Three spinless fermions on a ring with a barrier

Three spinless fermions (ħ = m = 1) move in the continuum on a ring of circumference 12, with −6 ≤ x ≤ 6, in the potential v(x) = 0.5χ[−0.5, 0.5], where χ is 1 on its interval and 0 elsewhere. They have the Rydberg-dressed repulsion w(r) = 0.5/[1 + r⁶] along the chord r = (12/π)|sin(πΔx/12)|. E is the lowest level without flux. What does a flux Φ of half a quantum do?

Bounds, including those on one-particle levels, are rounded outwards (lower ones down, upper ones up). Gaps come from the printed numbers.

The lowest one-particle levels are:
Φ | orbital | free wavenumber | energy to first order in v | certified at least
0 | 1 | 0 | 0 + 0.0417 | 0.0213
0 | 2, 3 | ±(1/6)π | 0.1371 + 0.0417 ± 0.0398 | 0.1388, 0.2081
0 | 4, 5 | ±(1/3)π | 0.5483 + 0.0417 ± 0.0345 | 0.5549, 0.6285
0 | 6, 7 | ±(1/2)π | 1.2337 + 0.0417 ± 0.0265 | 1.2478, 1.3089
½ | 1, 2 | ±(1/12)π | 0.0343 + 0.0417 ± 0.0412 | 0.0347, 0.0884
½ | 3, 4 | ±(1/4)π | 0.3084 + 0.0417 ± 0.0375 | 0.3122, 0.3868
Dropping w gives E ≥ 0.0213 + 0.1388 + 0.2081 = 0.3682.

A preliminary trial state gives E ≤ 0.41. Bazley's inequality w ≥ P[P(w + c)⁻¹P]⁻¹P − c holds for any projection P and shift c > 0. If P keeps the orbital products with energy under the cutoff 0.41 + 3c, all others stay at or above 0.41, and a finite matrix gives the bound. Projected singly, the pairs in the orbitals (1,2,3), even or odd under exchange, would trade means for harmonic means:
pair | number | ⟨w⟩ | 1/⟨1/(w + 0.1)⟩ − 0.1
(1,2) odd | 1 | 0.0917 − 0.0854 ≈ 0.0063 | 0.0028
(1,3) odd | 1 | 0.080 − 0.071 ≈ 0.009 | 0.004
(2,3) odd | 1 | 0.066 − 0.045 ≈ 0.021 | 0.009
First order is about 0.3682 + 0.0063 + 0.009 + 0.021 ≈ 0.405. The cutoff 0.71 keeps one state and gives 0.383. The best trial state's main configurations in the first eight orbitals have these uncertified weights.
orbitals | energy | in that matrix's lowest state | in the best trial state
(1,2,3) | 0.0213 + 0.1388 + 0.2081 = 0.3682 | 1.0000 | 0.9974
(1,4,5) | 0.0213 + 0.5549 + 0.6285 = 1.2047 | left out | 0.0013
(1,3,4) | 0.0213 + 0.2081 + 0.5549 = 0.7843 | left out | 0.0005
(1,6,7) | 0.0213 + 1.2478 + 1.3089 = 2.5780 | left out | 0.0002
all others | – | under 0.0005 | 0.0006

Rayleigh–Ritz gives upper bounds, and gaps are relative to w's effect, 0.0324.
c | cutoff | states | lower | upper | gap | time
0.1 | 0.71 | 1 | 0.383 | 0.405 | 68% | 50 ms
0.3 | 1.31 | 8 | 0.392 | 0.403 | 34% | 60 ms
0.7 | 2.51 | 34 | 0.3968 | 0.4019 | 16% | 70 ms
1.5 | 4.91 | 107 | 0.39989 | 0.40083 | 2.9% | 90 ms
3 | 9.41 | 317 | 0.40051 | 0.40065 | 0.43% | 0.13 s
7 | 21.41 | 1198 | 0.400596 | 0.400614 | 0.056% | 1.4 s
So 0.400596 ≤ E ≤ 0.400614. The trial state has ⟨Σw⟩ ≈ 0.0293 and largest natural occupations 1.000, 0.998, 0.998, 0.002.

The same method encloses the other state.
state | bound without w | main orbitals and weight | lower | upper | minus E
lowest level at Φ = ½ | 0.4353 | (1,2,3), over 99% | 0.466363 | 0.466379 | [0.065749, 0.065783]
The flux raises the ground state by between 0.065749 and 0.065783.

Other repulsions give:
w | ground state at Φ = 0 | at Φ = ½ | shift
0.05/[1 + r⁶] | [0.37182, 0.37184] | [0.43877, 0.43878] | [0.06693, 0.06696]
0.125/[1 + r⁶] | [0.37698, 0.37701] | [0.44373, 0.44374] | [0.06672, 0.06676]
0.25/[1 + r⁶] | [0.38523, 0.38528] | [0.45166, 0.45167] | [0.06638, 0.06644]
0.75/[1 + r⁶] | [0.41442, 0.41465] | [0.47972, 0.47977] | [0.06507, 0.06535]